Be₂⁷⁺ at a bond length of 4, lowest δg state: a short moment bootstrap, with its complete proof

An electron moves around two fixed nuclei on the z axis: A, of charge 4, at z = −2, and B, of charge 4, at z = 2. Its distances are a from A and b from B. E is the lowest level with angular momentum 2 about the z axis. In atomic units, without the constant Coulomb energy between A and B,
  H = −∇²/2 + V, with V = −4/a − 4/b.
A large variational calculation gives a computed E, which guides the searches but is not used in the proofs. The task is to bound E from both sides without a basis set, by a proof that can be checked by hand.

Use the prolate spheroidal coordinates λ = (a + b)/4 and μ = (a − b)/4, and let p = λ² − μ², so that λ ≥ 1, −1 ≤ μ ≤ 1 and V = −4λ/p. The lowest state is unique and has no nodes beyond those that its symmetry forces, so it is χ times a function of λ and μ that is even in μ, where χ = (x + iy)². As ∇²χ = 0, ∇²(χf) = χΔf, where Δf = ∇²f + 2∇χ·∇f/χ. Then
  |∇λ|² = (λ² − 1)/(4p), |∇μ|² = (1 − μ²)/(4p), ∇λ·∇μ = 0, Δλ = 3λ/(2p), Δμ = −3μ/(2p).

Let ψ be the lowest state, ⟨X⟩ the mean of X with weight |ψ|², and g = ∇ ln(ψ/χ). For any function f, ⟨f(H − E)⟩ = 0, which after integrating by parts reads
  ⟨f|g|²/2 + f(V − E) − Δf/4⟩ = 0.
For any vector field Y, integrating by parts gives
  ⟨Y·g + div Y/2⟩ = 0,
where div includes the weight |χ|², so that div(h∇v) = ∇h·∇v + hΔv. Here Y and ∇f must stay bounded near the charges, have no jumps, and grow at most like a power, so that no boundary term is left. The bootstrap keeps a few of these identities, forgets that they come from a wave function, and allows any probability distribution of the configuration and of g that satisfies them. The bound is the lowest energy of any allowed distribution. An identity that this distribution already satisfies can't improve it alone. One that it violates may not either, if other distributions tie with it. To prove a bound, add the identities with multipliers, so that f and Y become sums. Completing the square in g gives
  ⟨f(V − E) − Δf/4 + div Y/2 − |Y|²/(2f)⟩ ≤ 0, provided that f ≥ 0.
So if the function in these brackets is nowhere negative with E₀ in place of E, then (E − E₀)⟨f⟩ ≥ 0, and E ≥ E₀. “Proved” means that this was verified rigorously for all configurations by Bernstein subdivision. Proved bounds are rounded outwards, the window comes from the printed bounds, and its percentage is rounded up. Limits are for ε → 0⁺, and a vanishing probability can still add to a mean that is large there. The distributions are rounded, so they meet even the kept identities only to within about 3% of their terms.

Each round scans a list of 9 simple identities for single additions, taking each f with its matching Y. It also looks for groups, by adding all the identities up to some degree and, if they gain, dropping the least useful in turn. It sets aside additions that gain too little, are numerically doubtful, or would make more than 7 identities in all. Of the rest it keeps the one with the largest estimate of ln(old gap/new gap)/(n + 1), even if another has a better bound. Here n is the number of identities added, and the gap is to the computed E. Any other additions shown are picked afterwards, and only if their bounds are worse and don't nearly tie. The tests on the distributions also come afterwards, and play no part in the choice.

Start with (1) and (2):
  (1) f = 1: ⟨|g|²⟩/2 − 4⟨λ/p⟩ − E = 0.
  (2) Y = ∇λ: ⟨∇λ·g⟩ + 3⟨λ/p⟩/4 = 0.
With f = 1 and Y = 5.34∇λ, E ≥ −3.57 is proved.
The allowed distribution with the lowest energy is about this one (computed), which no wave function has:
  probability 1 at λ = 2, μ = 1 (on the axis, 2.0 from B), with g = −5.34∇λ
  probability 2.2ε at λ = 1 + ε, μ = 1 (at B), with g = −5.34∇λ

Round 1. Some of the candidate identities, tested on this distribution with E = −3.57:
  (3) f = λ: ⟨λ|g|²⟩/2 − 3⟨λ/p⟩/8 − 4⟨λ²/p⟩ − E⟨λ⟩ = 0.
    Here the left side is 7.13 − 0.66 − 9.73 + 7.14 ≈ 3.88.
  (4) Y = λ∇λ: ⟨λ∇λ·g⟩ + 7⟨λ²/p⟩/8 − ⟨1/p⟩/8 = 0.
    Here the left side is −2.67 + 2.13 − 0.18 ≈ −0.72.
  (5) Y = μ∇μ: ⟨μ∇μ·g⟩ + ⟨1/p⟩/8 − 7⟨μ²/p⟩/8 = 0.
    Here the left side is 0 + 0.18 − 1.25 ≈ −1.07.
  (6) Y = μ²∇λ: ⟨μ²∇λ·g⟩ + 3⟨λμ²/p⟩/4 = 0.
    Here the left side is −1.34 + 1.33 ≈ −0.01.
Adding identities to those kept so far would give (computed):
  (3) and (4): no gain (meaning under about 1% of what is left to gain)
  (5): E ≥ −1.95
  (6): no gain
Keep (5). The optimum is near f = 1 and Y = 3.45∇λ − 2.61μ∇μ. To more digits, its bound is −1.948.
The search goes on, and adds identities in one more round. A short proof is then sought for each round in turn, from the last back, and this is the latest round that gives one. The best bound proved along the way, by Bernstein subdivision, is E ≥ −1.932, with f = 1 − 0.12λ + 0.02λ² and Y = 2.946∇λ − 2.2μ∇μ.

For a short proof, settle for E₀ = −1.95. Try larger and larger scales for the multipliers, rounding them to whole numbers one at a time and optimizing the rest again. The shortest proof found has f = 15 and Y = 52∇λ − 39μ∇μ. Then
  Δf = 0
  div Y = −39(1 − 8λ − 7μ²)/(4p)
  |Y|² = 676(λ² − 1)/p + 1521μ²(1 − μ²)/(4p)
  U = f(V − E₀) − Δf/4 + div Y/2 = −0.375(13 + 56λ − 78p − 91μ²)/p
No term of f is negative, so it remains to show that 2fU ≥ |Y|². Multiply by D = 4(λ² − μ²), which is positive:
  2DU = −39 − 168λ + 234λ² + 39μ²
  D|Y|² = −2704 + 2704λ² + 1521μ² − 1521μ⁴
  N = D(2fU − |Y|²) = 2119 − 2520λ + 806λ² − 936μ² + 1521μ⁴
N/(Df²) is lowest near λ = 1.6, μ = 0.55, so try simple squares, including some that are small there, along with factors that can't be negative in any configuration, and choose among them by linear programming:
  N = 21(8 − 5λ)² + 70(3 − 2λ)² + 78(1 − 3μ²)² + 117(2 − 7μ²)²/7 + 1/7 + λ²
In the final forms, every term is a product of squares and of factors that are nonnegative in the allowed ranges, so N ≥ 0 everywhere, and E ≥ −1.95.

For an upper bound, try ψ = χP exp(−S), with S = αλ and P a polynomial. With the parameters optimized (computed), a constant polynomial gives −1.8729.
For one more term in it, seven candidates are tried. The best, and a few of those that do clearly worse, would give:
  μ²: −1.9072
  λ: −1.8733
  μ⁴: −1.9008
Keep μ².

Take S = 17λ/5 and P = 1 + 2μ². By the variational principle E ≤ ⟨WP² + |∇P|²/2⟩/⟨P²⟩, where ⟨X⟩ is now the mean of X with weight |χ|² exp(−2S). Here
  W = V + ΔS/2 − |∇S|²/2 = (289 − 290λ − 289λ²)/(200p)
  P² = 1 + 4μ² + 4μ⁴
  |∇P|²/2 = 2(μ² − μ⁴)/p
The volume element times |χ|² is proportional to (1 − μ²)²(λ² − 1)²(λ² − μ²), with μ from 0 to 1 and λ from 1 to ∞. Every integrand is then a polynomial times exp(−kλ), and the integrals Aₙ of λⁿ exp(−kλ) obey Aₙ = A₀ + nAₙ₋₁/k. This gives ⟨1/p⟩ ≈ 0.4591, ⟨λ/p⟩ ≈ 0.6873, ⟨λ²/p⟩ ≈ 1.066, ⟨μ²/p⟩ ≈ 0.06559, ⟨λμ²/p⟩ ≈ 0.09819, ⟨μ²⟩ ≈ 0.1304, ⟨λ²μ²/p⟩ ≈ 0.1522, ⟨μ⁴/p⟩ ≈ 0.02186, ⟨λμ⁴/p⟩ ≈ 0.03273, ⟨μ⁴⟩ ≈ 0.04080 and ⟨λ²μ⁴/p⟩ ≈ 0.05074.
With the exact means, ⟨P²⟩ ≈ 1.68467 and ⟨WP² + |∇P|²/2⟩ ≈ −3.21243, which proves E ≤ −1.9068.

Together, −1.95 ≤ E ≤ −1.9068, a window of 0.0432. The continuum for this symmetry starts at 0, so the state is bound, and the window is at most 2.3% of its binding energy.